A donor at the edge of a square quantum well

An electron between hard walls at z = 0 and 1 has H = ½p² − 1/r, with r measured from z = 0 on the axis, in effective atomic units. In the continuum, enclose E, the lowest level with L_z = 0, measured from ½π².

Bounds are rounded outwards (lower ones down, upper ones up), with the costs Δ rounded down, and θ and the lowest K up. Percentages come from the printed bounds, and the one after “at most” is rounded up.

With ρ the distance in the plane, 1/r ≤ 1/ρ gives the two-dimensional level n = 1/2, E ≥ −2.

Subband n is sin(nπz). The next six subbands, 2, 3, 4, 5, 6 and 7, cost 3, 8, 15, 24, 35 and 48 times ½π² more than the lowest, or at least Δ = 14.8, 39.4, 74, 118, 172 and 236. Hydrogen's ground state gives ⟨1/r⟩ ≤ √(2⟨K⟩) for the whole kinetic energy K. The ratio of that bound to K's excess over the threshold falls as K grows. So in the higher subbands it is greatest at their lowest K, about 19.8, where it's √39.6/14.8 ≤ θ = 0.43. So 0.57Δ is left after the attraction. Let V(ρ) be the elements of 1/r from the lowest subband, with V₁ the diagonal one. Keeping that subband alone, the planar well of depth V₁ bounds E from above. Completing a square with each higher subband's remaining cost gives the deeper well W = V₁ + ΣV²/(0.57Δ), which bounds it from below. The table shows three of the V. Its W sums five, unrounded, and charges the rest of the variance to the sixth Δ.
ρ | 1/ρ | V₁ | V to 2 | V to 3 | V to 4 | variance of 1/r | W | 0.45/ρ + 0.542
0.04 | 25.0 | 2.40 | 1.1 | 0.60 | 0.43 | 2.0 | 2.56 | 11.8
0.06 | 16.7 | 2.36 | 1.0 | 0.54 | 0.37 | 1.7 | 2.51 | 8.04
0.1 | 10.0 | 2.28 | 0.94 | 0.43 | 0.27 | 1.2 | 2.39 | 5.04
0.2 | 5.00 | 2.04 | 0.67 | 0.22 | 0.11 | 0.51 | 2.09 | 2.79
0.3 | 3.33 | 1.81 | 0.47 | 0.10 | 0.043 | 0.24 | 1.84 | 2.04
0.4 | 2.50 | 1.60 | 0.34 | 0.044 | 0.019 | 0.12 | 1.62 | 1.67
0.7 | 1.43 | 1.16 | 0.13 | −0.0030 | 0.0046 | 0.017 | 1.16 | 1.18
1 | 1.00 | 0.889 | 0.061 | −0.0059 | 0.0026 | 0.0037 | 0.890 | 0.992
2 | 0.500 | 0.484 | 0.010 | −0.0018 | 6.6e-4 | 1.0e-4 | 0.484 | 0.767
3 | 0.333 | 0.328 | 0.0032 | −6.2e-4 | 2.3e-4 | 1.0e-5 | 0.328 | 0.692
The last column is proved to exceed W, so E ≥ −0.542 − 0.45²/(2·0.5²) ≥ −0.947. The mean squared separation along z is 1·(1/3 − 0.5/π²) ≈ 0.2827, so far out V₁ ≈ 1/ρ − 0.141/ρ³.

Fine staircases put V₁'s level between −0.67466 and −0.67231, so E ≤ −0.67231. All the V² add up to the variance of 1/r in the lowest subband, so W's sum can stop after a few terms, with the remainder charged to the next Δ:
terms | next Δ | lower | gap/binding | seconds
0 | 14.8 | −0.68269 | 1.5% | 0.7
1 | 39.4 | −0.68193 | 1.4% | 0.7
2 | 74 | −0.68184 | 1.4% | 0.7
3 | 118 | −0.68183 | 1.4% | 0.7
5 | 236 | −0.68182 | 1.4% | 0.7
So one subband misses at most 1.5% of the binding energy, which is taken at the upper bound. The staircases' own error is 25% of the last gap.

The one-subband state has ⟨ρ⟩ ≈ 1.14 and ⟨V₁⟩ ≈ 0.989, and ⟨V²⟩/Δ is 0.056/14.8 ≈ 0.0038 for 2, 0.0060/39.4 ≈ 1.5e-4 for 3, 0.0022/74 ≈ 3.0e-5 for 4, 7.6e-4/118 ≈ 6.4e-6 for 5 and 3.9e-4/172 ≈ 2.3e-6 for 6 (uncertified).

Moving the donor (at the centre only odd n couple):
its z | θ | lower | upper | gap/binding
0.5 | 0.24 | −1.2041 | −1.1749 | 2.5%
0.375 | 0.43 | −1.1664 | −1.1058 | 5.5%
0.25 | 0.43 | −1.0099 | −0.9486 | 6.5%
0.125 | 0.43 | −0.8171 | −0.7905 | 3.4%
0 | 0.43 | −0.68182 | −0.67231 | 1.4%
−0.25 | 0.43 | −0.52948 | −0.52634 | 0.60%